Testing seven moments of three qubits

X, Y, Z are Pauli matrices. Does any state have these means?
  (a) ⟨Z₁⟩ = 0.8, ⟨X₁Z₃⟩ = −0.3, ⟨X₂X₃⟩ = −0.4, ⟨Z₂X₃⟩ = −0.7, ⟨Y₁Z₂Y₃⟩ = 0.3, ⟨Z₁X₂X₃⟩ = −0.4, ⟨Z₁Z₂X₃⟩ = −0.9
  (b) ⟨Z₁⟩ = 0.5, ⟨X₁Z₃⟩ = 0.7, ⟨X₂X₃⟩ = −0.5, ⟨Z₂X₃⟩ = −0.3, ⟨Y₁Z₂Y₃⟩ = −0.5, ⟨Z₁X₂X₃⟩ = −0.5, ⟨Z₁Z₂X₃⟩ = −0.7
  (c) ⟨Z₁⟩ = −0.1, ⟨X₁Z₃⟩ = −0.9, ⟨X₂X₃⟩ = 0.3, ⟨Z₂X₃⟩ = 0.1, ⟨Y₁Z₂Y₃⟩ = 0, ⟨Z₁X₂X₃⟩ = −0.3, ⟨Z₁Z₂X₃⟩ = −0.1
  (d) ⟨Z₁⟩ = 0.8, ⟨X₁Z₃⟩ = −0.4, ⟨X₂X₃⟩ = 0.7, ⟨Z₂X₃⟩ = 0.3, ⟨Y₁Z₂Y₃⟩ = −0.7, ⟨Z₁X₂X₃⟩ = 0.5, ⟨Z₁Z₂X₃⟩ = 0.3

(a) For A = x₁·X₁X₂ + x₂·X₁Z₂ + x₃·X₁X₃ + x₄·iY₁X₃ + x₅·Z₂Z₃ with real x, every state has ⟨A†A⟩ = xᵀMx ≥ 0. Here Mᵢⱼ is the real part of ⟨Oᵢ†Oⱼ⟩, for the operators O in A:
  M₁₁ = 1; M₁₂ = 0; M₁₃ = ⟨X₂X₃⟩; M₁₄ = −⟨Z₁X₂X₃⟩; M₁₅ = 0
  M₂₂ = 1; M₂₃ = ⟨Z₂X₃⟩; M₂₄ = −⟨Z₁Z₂X₃⟩; M₂₅ = ⟨X₁Z₃⟩
  M₃₃ = 1; M₃₄ = −⟨Z₁⟩; M₃₅ = 0
  M₄₄ = 1; M₄₅ = −⟨Y₁Z₂Y₃⟩
  M₅₅ = 1
With the given numbers, M = [[1, 0, −0.4, 0.4, 0], [0, 1, −0.7, 0.9, −0.3], [−0.4, −0.7, 1, −0.8, 0], [0.4, 0.9, −0.8, 1, −0.3], [0, −0.3, 0, −0.3, 1]]. No principal 2 × 2 minor is negative. Completing squares,
  10xᵀMx = (2/5)(5x₁ − 2x₃ + 2x₄)² + (1/10)(−3x₂ − 3x₄ + 10x₅)² + (1/210)(−35x₂ + 42x₃ − 32x₄)² + (1/2940)(98x₂ + 83x₄)² + (55/196)x₄².

No square has a negative coefficient, which proves nothing by itself. But the means are those of |↑↑↑⟩ − 2|↑↑↓⟩ + 3|↑↓↑⟩ + 2|↑↓↓⟩ − |↓↑↑⟩ − |↓↑↓⟩ (with Z = 1 on ↑), of squared norm 20.

(b) With the given numbers, M = [[1, 0, −0.5, 0.5, 0], [0, 1, −0.3, 0.7, 0.7], [−0.5, −0.3, 1, −0.5, 0], [0.5, 0.7, −0.5, 1, 0.5], [0, 0.7, 0, 0.5, 1]]. Completing squares,
  10xᵀMx = (5/2)(2x₁ − x₃ + x₄)² + (1/10)(7x₂ + 5x₄ + 10x₅)² + (1/20)(7x₂ − 5x₃ + 10x₄)² + (1/4)(−x₂ + 5x₃)² + (12/5)x₂².

The means pass, and are those of 2|↑↑↑⟩ − |↑↑↓⟩ − |↑↓↑⟩ − 3|↑↓↓⟩ − |↓↓↑⟩ + 2|↓↓↓⟩, of squared norm 20.

(c) With the given numbers, M = [[1, 0, 0.3, 0.3, 0], [0, 1, 0.1, 0.1, −0.9], [0.3, 0.1, 1, 0.1, 0], [0.3, 0.1, 0.1, 1, 0], [0, −0.9, 0, 0, 1]]. Completing squares,
  10xᵀMx = (1/10)(−9x₂ + 10x₅)² + (1/10)(10x₁ + 3x₃ + 3x₄)² + (1/190)(19x₂ + 10x₃ + 10x₄)² + (9/34390)(181x₃ − 9x₄)² + (1548/181)x₄².

The means pass, and are those of 3|↑↓↓⟩ + |↓↑↑⟩ + |↓↑↓⟩ + 3|↓↓↓⟩, of squared norm 20.

(d) With the given numbers, M = [[1, 0, 0.7, −0.5, 0], [0, 1, 0.3, −0.3, −0.4], [0.7, 0.3, 1, −0.8, 0], [−0.5, −0.3, −0.8, 1, 0.7], [0, −0.4, 0, 0.7, 1]]. Completing squares,
  10xᵀMx = (1/10)(10x₁ + 7x₃ − 5x₄)² + (1/10)(−4x₂ + 7x₄ + 10x₅)² + (3/170)(10x₂ + 17x₃ − 15x₄)² + (4/11985)(141x₂ + 52x₄)² − (641/282)x₄².

The squared forms are independent, so a negative coefficient makes xᵀMx negative for some x, and no state has these means. For example, A = 2X₁X₃ + 2iY₁X₃ − Z₂Z₃ demands 9 − 8⟨Z₁⟩ + 4⟨Y₁Z₂Y₃⟩ ≥ 0, but 9 − 8·0.8 + 4·(−0.7) = −0.2.